Temple and Schur bounds for Ni₆ as a face-sharing double cubane

All 6 sites are Ni²⁺ (s = 1). H = Σ J Sᵢ·Sⱼ over 11 bonds (model values, cm⁻¹):
J = 20 on 3–4
J = 16 on 5–6
J = 5 on 2–4
J = 4 on 1–2, 1–3, 1–4, 1–5, 1–6, 2–3, 2–6
J = 3 on 2–5
Bound E(S), the lowest energy of total spin S, and find the ground state's spin.

Bounds are rounded outwards (lower ones down, upper ones up), and the squared elements w and the terms of Schur's sum are rounded up. Errors and differences come from the printed numbers.

With S(…) summing spins, H is H₀ = 20 S₃·S₄ + 16 S₅·S₆ + 4 S₁·S(3,4,5,6) + 4 S(1,3,4,5,6)·S₂ plus V = S₂·S₄ − S₂·S₅. If S(3,4), S(5,6), S(3,4,5,6) and S(1,3,4,5,6) have spins a, b, c and d, H₀ has Kambe's levels ε = 10 a(a+1) + 8 b(b+1) − 2 c(c+1) + 2 S(S+1) − 80. Piece by piece,
  S₂·S₄ ≥ −1×(1 + 1) = −2
  −S₂·S₅ ≥ −1×1 = −1
So V ≥ −2 − 1 = −3.

By Weyl, a sector's nth level is at least its nth ε − 3; ρ is this bound for n = 2. Its first Kambe state has ⟨H⟩ = η ≥ E, where each bond of V adds J × projection factors × the dot product of the groups it joins. V's squared elements w to other states follow from 6j symbols, and only nonzero ones are listed. Temple gives E ≥ η − Σw/(ρ − η) if η < ρ. The Schur complement gives E ≥ L if L < ρ and Σ w/(ε − 3 − L) ≤ η − L.

S = 0, 15 multiplets: (a, b, c, d) = (0, 0, 0, 1) at ε = −80, (0, 1, 1, 1) at −68, (1, 0, 1, 1) at −64, (1, 1, 2, 1) at −56, …
  η = −80 + 0 + 0 = −80, and ρ = −71.
  To (0, 1, 1, 1) at −68: w < 1.3334
  To (1, 0, 1, 1) at −64: w < 1.3334
  Temple: E ≥ −80 − 2.6668/9 ≥ −80.297.
  Schur: L = −80.245 works, as 1.3334/9.245 + 1.3334/13.245 ≤ 0.14423 + 0.10068 = 0.24491 ≤ 0.245.

S = 1, 36 multiplets: (a, b, c, d) = (0, 0, 0, 1) at ε = −76, (0, 1, 1, 0) at −64, (0, 1, 1, 1) at −64, (0, 1, 1, 2) at −64, …
  η = −76 + 0 + 0 = −76, and ρ = −67.
  To (0, 1, 1, 0) at −64: w < 0.44445
  To (0, 1, 1, 1) at −64: w < 0.33334
  To (0, 1, 1, 2) at −64: w < 0.55556
  To (1, 0, 1, 0) at −60: w < 0.44445
  To (1, 0, 1, 1) at −60: w < 0.33334
  To (1, 0, 1, 2) at −60: w < 0.55556
  Temple: E ≥ −76 − 2.6667/9 ≥ −76.297.
  Schur: L = −76.245 works, as 0.44445/9.245 + 0.33334/9.245 + 0.55556/9.245 + 0.44445/13.245 + 0.33334/13.245 + 0.55556/13.245 ≤ 0.04808 + 0.03606 + 0.0601 + 0.03356 + 0.02517 + 0.04195 = 0.24492 ≤ 0.245.

Diagonalization certifies −80.191139 ≤ E(0) ≤ −80.191138. Errors from that upper end, relative to η − E ≈ −80 + 80.191138 = 0.191138, with Schur and Ritz keeping the lowest Kambe states exactly:
  Weyl: ≥ −83 (1470%)
  Temple: ≥ −80.297 (55%)
  1 state: ≥ −80.245 (28%), ≤ −80 (100%)
  2 states: ≥ −80.207 (8.3%), ≤ −80.105 (45%)
  3 states: ≥ −80.19128 (0.074%), ≤ −80.1900 (0.60%)
  5 states: ≥ −80.191183 (0.024%), ≤ −80.19066 (0.25%)
  9 states: ≥ −80.191139 (<0.01%), ≤ −80.191137 (<0.01%)
With the true second level, about −67.495, in place of ρ, Temple's formula would give −80 − 2.6668/12.505 ≈ −80.213, an error of 11%.

For other spins Weyl gives E(2) ≥ −71 from (0, 0, 0, 1), E(3) ≥ −47 from (0, 1, 1, 2), E(4) ≥ −19 from (1, 1, 2, 3), and no less for the rest. So S = 0 is lowest, by between −76.245 + 80.191138 = 3.946138 and −76 + 80.191139 = 4.191139 cm⁻¹.